Ground-state conditions on ⟨Z⟩ for the mixed-field Ising antiferromagnet on the maple-leaf lattice, J = (1, 1, 1), g = 4, h = 2

Spins 1/2 with Pauli matrices X, Y, Z sit on the infinite maple-leaf lattice (3⁴.6). Its 2D cell has six sites (A1 to A6), and A4(0,−1) is A4 shifted by (0,−1) cells. Each cell's 15 bonds form three symmetry classes:
class 1, J₁ = 1: A1–A2, A1–A5, A2–A5, A3–A4, A3–A6, A4–A6 (making triangles)
class 2, J₂ = 1: A1–A4(0,−1), A2–A6, A3–A5(−1,0) (making dimers)
class 3, J₃ = 1: A1–A3(1,0), A1–A6(0,−1), A2–A3, A2–A4(0,−1), A4–A5(−1,0), A5–A6 (making hexagons)
H = Σ J ZᵢZⱼ − h Σ Xᵢ − g Σ Zᵢ counts each bond once, with g = 4 and h = 2. Bound m, the mean of ⟨Z⟩ over the sites, from both sides, for every periodic state that has the least energy per site, e.

Bounds and ranges are rounded outwards (lower ends down, upper ends up). Widths and percentages come from the printed numbers.

Let z₁, z₂, z₃ be the means of ⟨ZZ⟩ over each class, x that of ⟨X⟩ over the sites and m that of ⟨Z⟩ over the sites. Then e = z₁ + 0.5 z₂ + z₃ − 2x − 4m. A ground state is stationary, ⟨[H, O]⟩ = 0 for any local O. It is also stable, ⟨P†[H, P]⟩ ≥ 0, as no local operator P can lower its energy (Bratteli–Kishimoto–Robinson). Both conditions are linear in the state, so they survive averaging over symmetries.

Call A1 site 0 and its neighbours A2, A5, A4(0,−1), A3(1,0), A6(0,−1) sites 1 to 5. Then
  [H, Z₀]/2i = 2Y₀
  [H, Y₀]/2i = 4X₀ − 2Z₀ − X₀Z₁ − X₀Z₂ − X₀Z₃ − X₀Z₄ − X₀Z₅
For P = aZ₀ + ibY₀, stability reads a²(2x) + 2ab(2) + b²(4m + 2x − 2z₁ − z₂ − 2z₃) ≥ 0 for all real a and b. In particular a = ±b gives 4x + 4m − 2z₁ − z₂ − 2z₃ + 4 ≥ 0 and 4x + 4m − 2z₁ − z₂ − 2z₃ − 4 ≥ 0.
Stationarity of Y₀Z₁, with equivalent strings merged, is
  −x + 4⟨X₀Z₁⟩ + 2⟨Y₀Y₁⟩ − 2z₁ − ⟨X₀Z₁Z₂⟩ − ⟨X₀Z₁Z₃⟩ − ⟨X₀Z₁Z₄⟩ − ⟨X₀Z₁Z₅⟩ = 0.

Any state bounds e from above. These repeat a unit along the given cell vectors, perhaps with commuting or disjoint gates on top, so that interval arithmetic can evaluate them on the infinite lattice.
optimized unit | repeated by | e ≤
six unentangled spins | (1,0) (0,1) | −3.1143
six spins with 15 commuting gates exp(−iθSᶻSᶻ), one a bond, in local axes | (1,0) (0,1) | −3.2108
one 16-site and one 8-site cluster | (2,0) (1,2) | −3.1938
two 12-site clusters joined by six 4-site gates | (2,4) (1,0) | −3.2208

The matrix ⟨P†Q⟩ over any list of operators is positive semidefinite in every state. A ground state averaged over symmetries keeps its energy, so entries can be equated under translations and 6 point operations, and many vanish or coincide by spin symmetries and time reversal. Optimizing over the remaining entries, or moments, is a semidefinite program, whose dual certificate is verified in interval arithmetic. The list is centred on A1, with 1 included, and reach is the sum of an operator's sites' distances from the centre, in bonds. This positivity uses X, Y, Z to reach 2 (45); H's own bond strings to reach 2 (9); other Pauli strings on bonds to reach 2 (72). Stability uses X, Y, Z to reach 1 (18); bond strings to reach 1 (45). The equations come from those short products O of two listed operators whose commutator needs no new moment. Each row minimizes and maximizes m, and also e where no trial energy is assumed.
row | constraints | moments | equations | m | width, of the possible 2 | e | seconds for m
1 | positivity, and e at most the unentangled state's | 1205 | 0 | 0.319 to 0.660 | 17% | ≥ −3.2303 | 3
2 | positivity, and e at most the best trial state's | 1205 | 0 | 0.441 to 0.539 | 4.9% | ≥ −3.2303 | 3
3 | positivity and stationarity, with no trial state | 1205 | 50 | −0.976 to 0.585 | 78% | −3.2301 to 6.7213 | 2
4 | row 3, and stability for P on one site | 1205 | 50 | 0.451 to 0.508 | 2.9% | −3.2301 to −3.1079 | 3
5 | row 3, and stability for sums of one-site operators | 1205 | 50 | 0.473 to 0.500 | 1.4% | −3.2301 to −3.1841 | 3
6 | row 5, with bond strings in those sums | 1454 | 125 | 0.486 to 0.498 | 0.60% | −3.2301 to −3.2174 | 6
7 | row 6 without stationarity | 1454 | 0 | 0.477 to 0.500 | 1.2% | −3.2303 to −3.2133 | 5
8 | row 6, and e at most the best trial state's | 1454 | 125 | 0.486 to 0.498 | 0.60% | ≥ −3.2301 | 5
9 | row 8 with longer lists | 3361 | 194 | 0.488 to 0.497 | 0.45% | ≥ −3.2282 | 42

Row 9 takes X, Y, Z to reach 3 (90); H's own bond strings to reach 6 (60) for positivity. The trial energy alone (row 2) leaves a window of 0.098, stability and stationarity alone (row 6) leave 0.012, and together (row 8) they leave 0.012. With no wavefunction at all, the conditions prove e ≤ −3.2174, which beats the unentangled state but not the best one.

The rows' certificates aren't printed. Row 9 gives the best lower bound on e, and a trial state the best upper one. So −3.2282 ≤ e ≤ −3.2208, which is 0.1065 to 0.1139 below the unentangled state's −3.1143. Diagonalizing 12 sites with periods (1,2) (1,0) gives an uncertified −3.2181, which the upper bound rules out for the infinite lattice.
The result is 0.488 ≤ m ≤ 0.497, from row 9. The unentangled state has 0.542, which is ruled out, and the best trial state has 0.497. Row 8 also bounds other symmetry-averaged means:
mean | proved range
z₁ | 0.140 to 0.172
z₂ | 0.145 to 0.175
z₃ | 0.123 to 0.162
ZZ on A1–A6 (2 steps apart) | 0.249 to 0.319
ZZ on A1–A2(1,0) (2 steps apart) | 0.218 to 0.319
ZZ on A1–A4(1,−1) (3 steps apart) | 0.114 to 0.344

At other fields, row 6 needs no trial state to give:
h | m | e | width of e's range, relative to its lower end
0.5 | 0.365 to 0.601 | −2.2359 to −2.0352 | 9.0%
1 | 0.443 to 0.559 | −2.4761 to −2.4083 | 2.7%
1.5 | 0.492 to 0.527 | −2.8340 to −2.8067 | 0.96%
2.5 | 0.466 to 0.472 | −3.6450 to −3.6380 | 0.19%
3 | 0.444 to 0.448 | −4.0726 to −4.0682 | 0.11%
4 | 0.404 to 0.406 | −4.9538 to −4.9517 | 0.042%